Testing a 2-RDM bound against second-order perturbation theory: 8 electrons in 7 orbitals of triazene with its N3–H6 bond stretched to 1.70 Å

Triazene (H₃N₃, SMILES NN=N, with its heavy atoms numbered from the left), with its N3–H6 bond stretched from 1.04 to 1.70 Å. Bond lengths in Å: N2–N3 1.22. We keep 8 electrons in 7 localized RHF/cc-pVDZ orbitals, and freeze the other 16. Filled in the mean field: 1 = σ(N2–N3), 2 = sp(N3), 3 = π(N2–N3), 4 = σ(N3–H6). Empty: 5 = σ*(N3–H6), 6 = π*(N2–N3), 7 = σ*(N2–N3).

H = Σ h_pq E_pq + ½ Σ (pq|rs)(E_pq E_rs − δ_qr E_ps), where E_pq = a_p†a_q + b_p†b_q, and a and b annihilate up and down electrons. Our bounds are for this finite model, defined by these rounded integrals, with h_pq = h_qp, (pq|rs) = (qp|rs) = (rs|pq) and all others zero. Repulsion integrals under 15 were replaced by their mean field. All energies are in millihartree.
h11 = −5068, h22 = −4267, h33 = −3936, h44 = −3303, h55 = −3311, h66 = −3408, h77 = −3530, h12 = −184, h14 = −74, h15 = 13, h17 = 373, h24 = −156, h25 = −47, h27 = 106, h36 = 442, h45 = −853, h47 = 14, h57 = −18
(11|11) = 899, (11|22) = 501, (11|33) = 619, (11|44) = 401, (11|55) = 460, (11|66) = 584, (11|77) = 791, (22|22) = 782, (22|33) = 498, (22|44) = 433, (22|55) = 500, (22|66) = 469, (22|77) = 544, (33|33) = 552, (33|44) = 366, (33|55) = 413, (33|66) = 532, (33|77) = 594, (44|44) = 502, (44|55) = 498, (44|66) = 344, (44|77) = 398, (55|55) = 536, (55|66) = 393, (55|77) = 468, (66|66) = 556, (66|77) = 587, (77|77) = 767
(13|13) = 74, (14|14) = 20, (15|15) = 21, (16|16) = 26, (17|17) = 181, (23|23) = 49, (24|24) = 38, (25|25) = 56, (26|26) = 52, (27|27) = 43, (36|36) = 161, (37|37) = 34, (45|45) = 169, (47|47) = 16, (57|57) = 28, (67|67) = 41
(11|15) = −18, (11|25) = −15, (11|27) = −67, (11|45) = 156, (11|47) = −27, (22|15) = −16, (22|17) = −120, (22|27) = 50, (22|36) = −160, (22|45) = 175, (22|47) = 21, (22|57) = 50, (33|27) = −33, (33|36) = −17, (33|45) = 127, (44|14) = 20, (44|15) = 19, (44|17) = −67, (44|24) = 37, (44|25) = 38, (44|36) = −77, (55|17) = −82, (55|24) = 25, (55|25) = 28, (55|36) = −87, (55|45) = 43, (66|17) = 25, (66|27) = −31, (66|36) = 29, (66|45) = 116, (77|15) = −17, (77|27) = −45, (77|45) = 160, (77|47) = −19
(12|17) = −27, (12|36) = −21, (13|23) = 26, (13|26) = −32, (13|67) = 49, (14|15) = 18, (14|17) = −15, (14|25) = 17, (14|57) = −18, (15|24) = 16, (15|25) = 19, (15|57) = −19, (16|23) = −15, (16|37) = 28, (17|27) = −20, (17|36) = 131, (17|45) = −51, (17|57) = −15, (23|26) = −49, (23|37) = −18, (24|25) = 45, (24|27) = 16, (25|27) = 22, (25|57) = −15, (26|67) = −20, (27|36) = −24, (36|45) = −48, (36|57) = −15, (47|57) = 18

To see why a bound on the energy E of the lowest singlet is loose, we weaken the correlation. Let F = Σ ε_p n_p, where ε is the diagonal of the Fock matrix, and replace H by F + λ(H − F). Does the bound get the energy right to second order in λ, and which conditions make it do so? The variational 2-RDM (two-electron reduced density matrix) lower bound, or bootstrap, is a semidefinite program. Its unknowns are the one- and two-body moments (expectation values), and it minimizes ⟨H⟩ under conditions that the true state meets. The moments that it finds, the minimizer, need not be those of any state. They can be taken real, and averaged over spin rotations and the changes of orbitals' signs that leave H unchanged. We start with the sum rules ⟨N⟩ = 8, ⟨E_pq N⟩ = 8⟨E_pq⟩ and ⟨S²⟩ = 0, and with ⟨O†O⟩ ≥ 0 for every O that removes two electrons (the P condition), adds two (Q) or moves one (G). At each step we try further conditions, shortlist them by their results, and from that list keep the cheapest that gains at least nine tenths as much as the best, as λ → 0 when we aim at weak coupling and otherwise at λ = 1.

For orbital 1, say, n1 = E11, m1 = 2 − n1, S1 is its spin, and z1, s1 and d1 project on zero, single and double occupation. A configuration lists the number of electrons in each orbital. The upper bound comes from a trial state, here the lowest singlet eigenvector, at −19618.286. Its main configurations, with their weights rounded down, are 2222000 89.7%, 2220200 5.1%, 2202020 2.4%, 1212011 0.79%, 0222002 0.27%, 2121200 0.22%. Numbers are computed in floating point unless they are called proved. Proved bounds are rounded outwards. Unproved energies and gains can be off by 1 in their last digit, as we round them so that they add up. Working uses the printed numbers, an expectation value given without working uses the unrounded moments, and a 0 may be a small number rounded.

The ε_p = h_pp + Σ_i [2(pp|ii) − (pi|pi)], summed over filled i, are −1221, −708, −541, −459, 185, 211 and 850. The mean-field determinant has ⟨H⟩ = −19503.
Second-order perturbation theory lowers the energy by λ² times the sum over excitations of a squared matrix element divided by the rise in F. That is 169²/1288 ≈ 22.17 for 44→55, 4(28² − 28·131 + 131²)/2823 ≈ 20.23 for 13→67, 161²/1504 ≈ 17.23 for 33→66, 181²/4142 ≈ 7.91 for 11→77, 4·48²/1396 ≈ 6.60 for 34→56, 4·51²/2715 ≈ 3.83 for 14→57, 56²/1786 ≈ 1.76 for 22→55, 52²/1838 ≈ 1.47 for 22→66 and 3.43 for the rest, which add up to 84.63.

At λ = 1, ½ and ¼, the lowest singlet's energy less the determinant's, divided by λ², is −115.286, −95.624 and −89.479. The gaps that P, Q and G leave, divided by λ², are 8.059, 4.114 and 3.225. Their limit as λ → 0 comes from another semidefinite program, for the first- and second-order changes in the moments, and is 2.753. It isn't zero, so P, Q and G get even the second-order energy wrong.

Step 1. We aim at weak coupling, and look at λ = ¼, with the lowest eigenvector there as the trial state. We show a few of the moments, rounded, in units of 10⁻⁵. We mostly pick ones that differ a lot from the trial state's, or that a test below depends on.
moment | meaning | trial state | minimizer
z1 | σ(N2–N3) empty | 14 | 20
m1n5 | holes in σ(N2–N3) times electrons in σ*(N3–H6) | 11 | 108
m1n7 | holes in σ(N2–N3) times electrons in σ*(N2–N3) | 108 | 126
n5n6 | electrons in σ*(N3–H6) times electrons in π*(N2–N3) | 28 | 117
S1·S6 | spin correlation of σ(N2–N3) and π*(N2–N3) | 8 | 13
E62² | a pair from sp(N3) to π*(N2–N3) | −1465 | −2029
E51E52 | electrons from σ(N2–N3) to σ*(N3–H6) and from sp(N3) to σ*(N3–H6) | −400 | −1191
Against the trial state, the minimizer changes the terms of H that move no electrons by +0.219. Among the others, it saves most on moving two electrons from σ(N2–N3) and sp(N3) to σ*(N3–H6) (−0.075), then a pair from sp(N3) to π*(N2–N3) (−0.073), then a pair from σ(N2–N3) to σ*(N2–N3) (−0.064).
With K = n5 + n6 + n7 electrons excited, ⟨K(K − 1)⟩/⟨K⟩ would be 1 for double excitations alone. It is 1.00 in the trial state and 1.51 in the minimizer, whose excitations come in larger bunches.

To leading order, a double excitation's probability is the square of its amplitude, the moment that moves two electrons from given filled to given empty spin orbitals. So the sum of those squares, divided by half the number of excited electrons, should be at most 1 to that order. It is 0.998 in the trial state and 1.060 in the minimizer, which gets more amplitude than it pays for in excited electrons.

To find the numbered tests, we scan thousands of simple inequalities at the minimizer, and pick a few that it breaks, favouring short ones with a large estimated gain.

(1) W = S1·S7 − S1·S6 vanishes unless σ(N2–N3) has an unpaired electron. If only orbital 7 has one too, W ≥ −¾, and if only 6 has, W ≥ −¼. If both have, W is 0 in the quartet and ±½√3 in the doublets. So, rounding down, W ≥ −⅞ s1.
⟨⅞ s1 + S1·S7 − S1·S6⟩ = ⅞(50) + (−37) − 13 = −6.25, which is impossible. The trial state gives 2.7.

(2) An odd number of electrons in σ(N2–N3), σ*(N3–H6) and σ*(N2–N3) leaves a net spin. With Y = m1 − n5 − n7 + 1 and T = S1 − S5 + S7, Y + 2Tz is odd, so its square is at least 1, and averaging over rotations gives 3Y² + 4T² ≥ 3.
⟨Y²⟩ = ⟨1 + 3 m1 − n5 − n7 + 2 z1 + 2 d5 + 2 d7 − 2 m1n5 − 2 m1n7 + 2 n5n7⟩ = 100000 + 3(90) − 342 − 91 + 2(20) + 2(153) + 2(21) − 2(108) − 2(126) + 2(79) = 99915
⟨T²⟩ = ⟨¾ s1 + ¾ s5 + ¾ s7 − 2 S1·S5 + 2 S1·S7 − 2 S5·S7⟩ = ¾(50) + ¾(36) + ¾(50) − 2(−2) + 2(−37) − 2(3) = 26
⟨3Y² + 4T² − 3⟩ = 3(99915) + 4(26) − 300000 = −151, which is impossible. The trial state gives 49. Mixing in 151/200 ≈ 76% of the trial state would repair it, so alone it can close at most that much of the gap.

Erdahl's T1 condition is ⟨O†O + OO†⟩ ≥ 0 for any sum O of products of three annihilators. The three-body terms cancel. T2 is like T1, but for products of a creator followed by two annihilators. T2′ extends T2 by letting each of its two squares add its own single annihilators, on any of the same orbitals, to O. Braces limit O to some orbitals. Three sets in braces give the orbitals for each of O's three factors. Doublet or quartet limits O to that spin. We can ask that a few orbitals have a positive reduced density matrix, with only the electron numbers and spins that the other orbitals can complete. Its higher moments are new unknowns, shared with any other condition on those orbitals.
A condition's cost is its number of Lagrange multipliers: one for an equation or inequality, and r(r + 1)/2 for each spin block with r rows, which makes 3724 for P, Q and G.
Several candidates are chosen in advance, with each factor on all the filled or all the empty orbitals. They include two blocks of T2′ that we already expect, together, to get the second order right. To search for good orbitals for another condition, we estimate the gains of many choices at the λ that we look at, solve with up to three of the most promising, and list the best at that λ. Other candidates may just take the orbitals of a numbered test. In all we solve with 18 conditions, and list 13.
condition | cost | gap/λ² at 1 | at ½ | at ¼ | as λ → 0
(2) alone | 1 | 7.969 | 4.063 | 3.206 | 2.752
density matrix of {1,6,7} | 105 | 7.896 | 4.040 | 3.110 | 2.587
quartet T1 | 630 | 7.296 | 3.661 | 2.885 | 2.475
T2 on {1,2,3,4}†{5,6,7}{5,6,7} | 744 | 8.059 | 4.114 | 3.225 | 2.753
T1 on {1,2,3,6,7} | 875 | 6.243 | 2.943 | 2.183 | 1.757
quartet T2 on {1,2,4,5,7} | 1275 | 6.203 | 2.434 | 1.541 | 1.081
T1 on {1,2,3,4}{1,2,3,4}{5,6,7} | 1347 | 6.886 | 2.994 | 2.162 | 1.768
T2′ on {1,2,3,4}†{5,6,7}{5,6,7} | 1353 | 7.136 | 2.822 | 1.650 | 0.905
T2 on {1,2,4,5,7}†{1,7}{1,2,4} | 1865 | 6.711 | 2.828 | 2.021 | 1.627
T2′ on {1,2,4,7}†{5,7}{1,2,5,7} | 1921 | 7.112 | 3.099 | 2.233 | 1.814
T2′ on {5,6,7}†{1,2,3,4}{1,2,3,4} | 2124 | 6.551 | 2.268 | 1.178 | 0.535
T2′ on {1,2,3,4}†{5,6,7}{5,6,7} plus T2′ on {5,6,7}†{1,2,3,4}{1,2,3,4} | 3477 | 5.805 | 1.730 | 0.694 | 0.000
T2 on {1,2,3,4}†{1,2,3,4}{5,6,7} | 5832 | 6.524 | 2.613 | 1.743 | 1.289
The cheapest that gets the second order right, to these digits, is T2′ on {1,2,3,4}†{5,6,7}{5,6,7} plus T2′ on {5,6,7}†{1,2,3,4}{1,2,3,4}. We keep T2′ on {1,2,3,4}†{5,6,7}{5,6,7} plus T2′ on {5,6,7}†{1,2,3,4}{1,2,3,4}.

Step 2. We aim at full strength, and look at λ = 1. The unit is now 10⁻⁴.
moment | meaning | trial state | minimizer
m1m4 | holes in σ(N2–N3) times holes in σ(N3–H6) | 31 | 197
m1n5 | holes in σ(N2–N3) times electrons in σ*(N3–H6) | 36 | 291
m1n7 | holes in σ(N2–N3) times electrons in σ*(N2–N3) | 229 | 294
n5n6 | electrons in σ*(N3–H6) times electrons in π*(N2–N3) | 116 | 395
E63E54 | electrons from π(N2–N3) to π*(N2–N3) and from σ(N3–H6) to σ*(N3–H6) | 954 | 1197
Against the trial state, the minimizer changes the terms of H that move no electrons by +11.04. Among the others, it saves most on moving two electrons from π(N2–N3) and σ(N3–H6) to σ*(N3–H6) and π*(N2–N3) (−2.33), then a pair from sp(N3) to π*(N2–N3) (−2.31), then two electrons from σ(N2–N3) and π(N2–N3) to π*(N2–N3) and σ*(N2–N3) (−1.96).
⟨K(K − 1)⟩/⟨K⟩ is 1.50, against 1.12 in the trial state.

(3) An odd number of electrons in σ(N2–N3), σ(N3–H6) and σ*(N2–N3) leaves a net spin. With Y = m1 − m4 − n7 + 1 and T = S1 − S4 + S7, Y + 2Tz is odd, so 3Y² + 4T² ≥ 3.
⟨Y²⟩ = ⟨1 + 3 m1 − m4 − n7 + 2 z1 + 2 z4 + 2 d7 − 2 m1m4 − 2 m1n7 + 2 m4n7⟩ = 10000 + 3(196) − 1188 − 225 + 2(42) + 2(560) + 2(69) − 2(197) − 2(294) + 2(65) = 9665
⟨T²⟩ = ⟨¾ s1 + ¾ s4 + ¾ s7 − 2 S1·S4 + 2 S1·S7 − 2 S4·S7⟩ = ¾(111) + ¾(68) + ¾(87) − 2(7) + 2(−57) − 2(−10) = 91.5
⟨3Y² + 4T² − 3⟩ = 3(9665) + 4(91.5) − 30000 = −639, which is impossible. The trial state gives 256.

We solve with 10 conditions, and list 7.
condition | cost | gap/λ² at 1 | at ½ | at ¼ | as λ → 0
density matrix of {1,4,7} | 105 | 5.575 | 1.613 | 0.643 | 0.000
T1 on {1,2,3,4}{5,6,7}{5,6,7} | 744 | 5.427 | 1.570 | 0.623 | 0.000
T1 on {1,2,3,4}{1,2,3,4}{5,6,7} | 1347 | 5.052 | 1.370 | 0.531 | 0.000
T1 on {5,7}{1,2,3,4,6,7}{1,2,4,5,6,7} | 2810 | 4.467 | 1.179 | 0.456 | 0.000
T2 on {1,2,4,5,7}†{1,4}{2,4,5,7} | 3480 | 4.593 | 1.204 | 0.468 | 0.000
quartet T2 on {1,2,4,5}†{1,3,4,5,6,7}{2,3,4,5,6,7} | 3570 | 4.126 | 1.096 | 0.422 | 0.000
T2 on {1,2,3,4}†{1,2,3,4}{5,6,7} | 5832 | 4.909 | 1.259 | 0.482 | 0.000
We keep quartet T2 on {1,2,4,5}†{1,3,4,5,6,7}{2,3,4,5,6,7}.

Step 3. We aim at full strength, and look at λ = 1.
moment | meaning | trial state | minimizer
m2 | holes in sp(N3) | 112 | 171
m2m3 | holes in sp(N3) times holes in π(N2–N3) | 17 | 93
m2n6 | holes in sp(N3) times electrons in π*(N2–N3) | 74 | 185
E62² | a pair from sp(N3) to π*(N2–N3) | −702 | −1054
E63E54 | electrons from π(N2–N3) to π*(N2–N3) and from σ(N3–H6) to σ*(N3–H6) | 954 | 1128
Against the trial state, the minimizer changes the terms of H that move no electrons by +8.41. Among the others, it saves most on moving a pair from sp(N3) to π*(N2–N3) (−1.83), then two electrons from π(N2–N3) and σ(N3–H6) to σ*(N3–H6) and π*(N2–N3) (−1.67), then two electrons from σ(N2–N3) and π(N2–N3) to π*(N2–N3) and σ*(N2–N3) (−1.27).
⟨K(K − 1)⟩/⟨K⟩ is 1.29, against 1.12 in the trial state.

We solve with 9 conditions, and list 6.
condition | cost | gap/λ² at 1 | at ½ | at ¼ | as λ → 0
T1 on {1,2,3,4}{5,6,7}{5,6,7} | 744 | 4.060 | 1.043 | 0.393 | 0.000
T1 on {1,2,3,4}{1,2,3,4}{5,6,7} | 1347 | 3.831 | 0.940 | 0.339 | 0.000
density matrices of {1,2,3,6} and {1,3,6,7} | 1804 | 3.226 | 0.754 | 0.256 | 0.000
quartet T2 on {1,2,3,5,6,7} | 4095 | 3.297 | 0.779 | 0.269 | 0.000
T2 on {1,2,3,4}†{1,2,3,4}{5,6,7} | 5832 | 3.894 | 0.959 | 0.348 | 0.000
T2′ on {1,3,6,7}†{1,3,6,7}{2,3,6,7} | 6073 | 3.686 | 0.942 | 0.357 | 0.000
We keep the density matrices of {1,2,3,6} and {1,3,6,7}.

Step 4. We aim at full strength, and look at λ = 1.
moment | meaning | trial state | minimizer
n6 | electrons in π*(N2–N3) | 688 | 752
m2n6 | holes in sp(N3) times electrons in π*(N2–N3) | 74 | 162
n5n7 | electrons in σ*(N3–H6) times electrons in σ*(N2–N3) | 39 | 108
E63E54 | electrons from π(N2–N3) to π*(N2–N3) and from σ(N3–H6) to σ*(N3–H6) | 954 | 1104
E71E63 | electrons from σ(N2–N3) to σ*(N2–N3) and from π(N2–N3) to π*(N2–N3) | −1682 | −1734
Against the trial state, the minimizer changes the terms of H that move no electrons by +7.15. Among the others, it saves most on moving two electrons from σ(N2–N3) and π(N2–N3) to π*(N2–N3) and σ*(N2–N3) (−1.56), then two electrons from π(N2–N3) and σ(N3–H6) to σ*(N3–H6) and π*(N2–N3) (−1.44), then a pair from π(N2–N3) to π*(N2–N3) (−0.95).

We solve with 6 conditions, and list 5.
condition | cost | gap/λ² at 1 | at ½ | at ¼ | as λ → 0
T1 on {1,2,3,4}{5,6,7}{5,6,7} | 744 | 3.208 | 0.742 | 0.248 | 0.000
T2 on {5,6,7}†{1,2,3,4}{5,6,7} | 3294 | 3.224 | 0.754 | 0.255 | 0.000
T2′ on {1,2,4,5,7}†{1,2,4}{1,2,4,5,7} | 7705 | 2.661 | 0.601 | 0.191 | 0.000
T2 on {1,2,4,5,7}†{1,2,4,5}{1,2,4,5,7} | 8535 | 2.645 | 0.618 | 0.201 | 0.000
quartet T2 | 10878 | 2.490 | 0.584 | 0.182 | 0.000
We keep quartet T2.

At λ = 1 the gap is now 2.490, and the error in the second-order energy has gone from 2.753 to 0.000. Leaving out each addition in turn would lose 0.517, 0.000, 0.225 and 0.736 at λ = 1. For comparison, P, Q and G would leave 3.503 with all of T1 at a cost of 6958, or 0.348 with all of T2′ at a cost of 74781.

For the conditions that we kept, the Lagrange multipliers write H as a constant plus terms with nonnegative expectation values (a sum-of-squares certificate, too long to print). Rounding them and the trial state, checking in exact arithmetic and rounding the result outwards proves −19620.777 ≤ E ≤ −19618.285.
Evaluating the certificate in the trial state shows where the remaining gap is, rounded so as to add up: 0.083 in P, 0.195 in Q, 1.016 in G, 0.204 in T2′ on {1,2,3,4}†{5,6,7}{5,6,7} plus T2′ on {5,6,7}†{1,2,3,4}{1,2,3,4}, 0.191 in the density matrices of {1,2,3,6} and {1,3,6,7} and 0.801 in quartet T2. The other condition has under 0.001.